Weighted clusters for the spin-1/2 Heisenberg model on a modulated diamond lattice, J = (−1, 0.6)

Spins 1/2 sit on an infinite diamond lattice with a periodic pattern of couplings. Its 3D cell has six sites (A1 to A4, B1, B2), and A2(0,−1,0) is A2 shifted by (0,−1,0) cells. Each cell's twelve bonds form two symmetry classes:
class 1, J₁ = −1: A1–A2, A1–A2(0,−1,0), A3–A4, A3–A4(1,0,0) (making chains)
class 2, J₂ = 0.6: A1–B1, A1–B1(−1,0,0), A2–B2(0,0,−1), A2–B2(−1,0,−1), A3–B1, A3–B1(0,1,0), A4–B2, A4–B2(0,1,0) (making sheets)
H = Σ J Sᵢ·Sⱼ counts each bond once, with ħ = 1. Bound the ground-state energy per site, e.

Bounds are rounded outwards (lower ones down, upper ones up). Unless stated otherwise, gaps and percentages come from the printed numbers.

Let c₁, c₂ be the means of ⟨S·S⟩ over each class. Then e = −(2/3)c₁ + 0.8 c₂. Adding angular momenta shows −c₁ ≥ −1/4 on a bond and 4c₂ ≥ −3/2 on a four-arm star (B1, A1, A3, A1(1,0,0), A3(0,−1,0)). Multiplying by 2/3 and 0.2 and summing gives e ≥ −0.4667.

Any state bounds e from above. These repeat a unit along the given cell vectors, perhaps with commuting or disjoint gates on top, so that interval arithmetic can evaluate them on the infinite lattice.
optimized unit | repeated by | e ≤
six unentangled spins | (1,0,0) (0,1,0) (0,0,1) | −0.3666
six spins with 12 commuting gates exp(−iθSᶻSᶻ), one a bond, in local axes | (1,0,0) (0,1,0) (0,0,1) | −0.4161
two 12-site clusters | (2,−1,0) (1,0,1) (0,2,0) | −0.4058
one 12-site cluster joined by three 4-site gates | (1,0,0) (0,2,0) (0,1,1) | −0.4194

For Anderson's cluster bound, spread one cell's total couplings, −4 for c₁ and 4.8 for c₂, over the matching terms in a cluster, to make an operator W. Averaged over its symmetry copies, ⟨W⟩ = 6e in the ground state, so e ≥ λ/6 for its lowest eigenvalue λ. The weights can be tuned, and other terms added with weights that cancel over equivalent places, since neither changes that average. These are six of 50 clusters tried with tuned weights, each the best trade-off of bound and simplicity in its size range, except V, picked as a weaker contrast:
I, a class-2 bond with two of its six neighbours and two further sites: A1, B1, A3, A3(0,−1,0), A4, A4(0,−1,0)
II, B1 with its four neighbours and three further sites: B1, A1, A1(1,0,0), A3, A3(0,−1,0), B1(−1,0,0), A2, A2(0,−1,0)
III, A1 with its four neighbours and six further sites: A1, A2, A2(0,−1,0), B1, B1(−1,0,0), A1(1,0,0), A1(−1,0,0), A3, A3(−1,0,0), A3(0,−1,0), A3(−1,−1,0)
IV, A1 with its four neighbours and eight further sites: A1, A2(0,−1,0), A2, B1, B1(−1,0,0), A1(1,0,0), A1(−1,0,0), A3(0,−1,0), A3(−1,−1,0), A3, A3(−1,0,0), B2(0,−1,−1), B2(−1,−1,−1)
V, B1 with its four neighbours and eight further sites: B1, A1, A3, A1(1,0,0), A3(0,−1,0), A2, A4, A2(1,0,0), A2(0,−1,0), A4(1,0,0), A4(0,−1,0), A2(1,−1,0), A4(1,−1,0)
VI, A1 with its four neighbours and ten further sites: A1, A2, A2(0,−1,0), B1, B1(−1,0,0), A1(1,0,0), A1(−1,0,0), A3, A3(−1,0,0), A3(0,−1,0), A3(−1,−1,0), B2(0,0,−1), B2(−1,0,−1), B2(0,−1,−1), B2(−1,−1,−1)

The table has certified lower bounds on e, with the number of free weights in brackets. The gap is from a row's best bound to the best trial state's energy, relative to that energy's magnitude, 0.4194.
cluster | sites | bonds by class | equal weights | tuned weights | added pair terms | added four-site terms | gap | seconds
I | 6 | 2+3 | −0.4830 | −0.4814 (1) | −0.4814 (2) | none free | 15% | <0.1
II | 8 | 2+5 | −0.4693 | −0.4545 (3) | −0.4479 (6) | −0.4479 (14) | 6.8% | 0.2
III | 11 | 2+8 | −0.4556 | −0.4451 (2) | −0.4396 (5) | −0.4395 (10) | 4.8% | 0.4
IV | 13 | 2+10 | −0.4640 | −0.4446 (5) | −0.4386 (21) | not run | 4.6% | 2
V | 13 | 8+4 | −0.4531 | none free | −0.4531 (1) | none free | 8.0% | 0.3
VI | 15 | 2+12 | −0.4665 | −0.4440 (3) | −0.4375 (11) | not run | 4.3% | 12
On VI, tuned weights close 48% of the gap from −0.4665 and added pair terms 14%. The 11 sites of III beat the 13 of V by 0.0136.

Number the sites of III from 1 to 11. Each row's terms share its weight evenly.
for | terms | equal weight | mean in a ground state of that W | tuned weight
c₁ | 1–2, 1–3 | −4 | 0.246 | −4
c₂ | 1–4, 1–5 | 1.2 | −0.259 | 2.1
c₂ | 4–6, 5–7 | 1.2 | −0.400 | 0.9
c₂ | 4–8, 4–10, 5–9, 5–11 | 2.4 | −0.400 | 1.8
Equal weights let c₂ be −0.400 on 4–8 but −0.259 on the equivalent 1–4. Tuning gives these two terms the weights 0.45 and 1.1, and both means become −0.358 in a mixture of the tuned W's lowest states. For total Sᶻ = 3/2, 5/2, 7/2, 9/2, 11/2, W's lowest levels are −2.6702, −2.6702, −2.6702, −1.4154, 0.2000, and no other sector goes below the least of them. With these rounded weights, interval Cholesky factorization proves W ≥ −2.6703, so e ≥ −0.4451.

That optimum still tells apart operators that the lattice makes equivalent. Added terms equalize the sets (a), (b) and (c) in turn.
set | added terms | mean just before its turn | weight
(a) | S·S on 2–3 | 0.250 | 0.84
(a) | S·S on 8–9, 10–11 | 0.226 | −0.84
(b) | S·S on 1–8, 1–9, 1–10, 1–11 | 0.239 | −0.94
(b) | S·S on 6–8, 6–10, 7–9, 7–11 | 0.250 | 0.94
(c) | S·S on 1–6, 1–7 | 0.231 | −0.5
(c) | S·S on 8–10, 9–11 | 0.250 | 0.5
The four earlier weights are now −4, 2.04, 0.86, 1.9. With this rounding, W ≥ −2.6374, so e ≥ −0.4396, a gain of 0.0055. With unrounded weights, the three steps bring 55.4%, 19.3% and 25.3% of the gain.

The best lower bound is the table's entry for VI with added pair terms, whose certificate isn't printed. So −0.4375 ≤ e ≤ −0.4194, which is 0.0528 to 0.0709 below the unentangled state's −0.3666. Quantum Monte Carlo on 1536 sites at temperature 1/40 gives an uncertified −0.4234 ± 0.0001, 78% of the way from the lower bound to the upper.
uncertified mean | optimum of cluster VI | best trial state | difference × coefficient in e
c₁ | 0.2358 | 0.2210 | 0.0099
c₂ | −0.3503 | −0.3402 | 0.0081
The last column adds up to 0.0180, which differs from cluster VI's gap of 0.0181 owing to rounding.

Retuning cluster IV, without added terms, at other values of J₂ gives these bounds, beside its uncertified means:
J₂ | e ≥ | c₁ | c₂
0 | −0.1667 | 0.25 | −0.05
0.2 | −0.2568 | 0.25 | −0.34
0.4 | −0.3498 | 0.24 | −0.35
0.8 | −0.5404 | 0.23 | −0.36
1 | −0.6368 | 0.23 | −0.36
1.4 | −0.8310 | 0.22 | −0.37
Used as a trial state at another J₂, the original ground state has energy e + ((4/3)c₂)(J₂ − 0.6), which can't be below that row's bound. Since e ≤ −0.4194, J₂ = 1.4 gives c₂ ≥ (−0.8310 + 0.4194)/(16/15) ≥ −0.386 and J₂ = 0 gives c₂ ≤ (−0.1667 + 0.4194)/(−0.8) ≤ −0.315.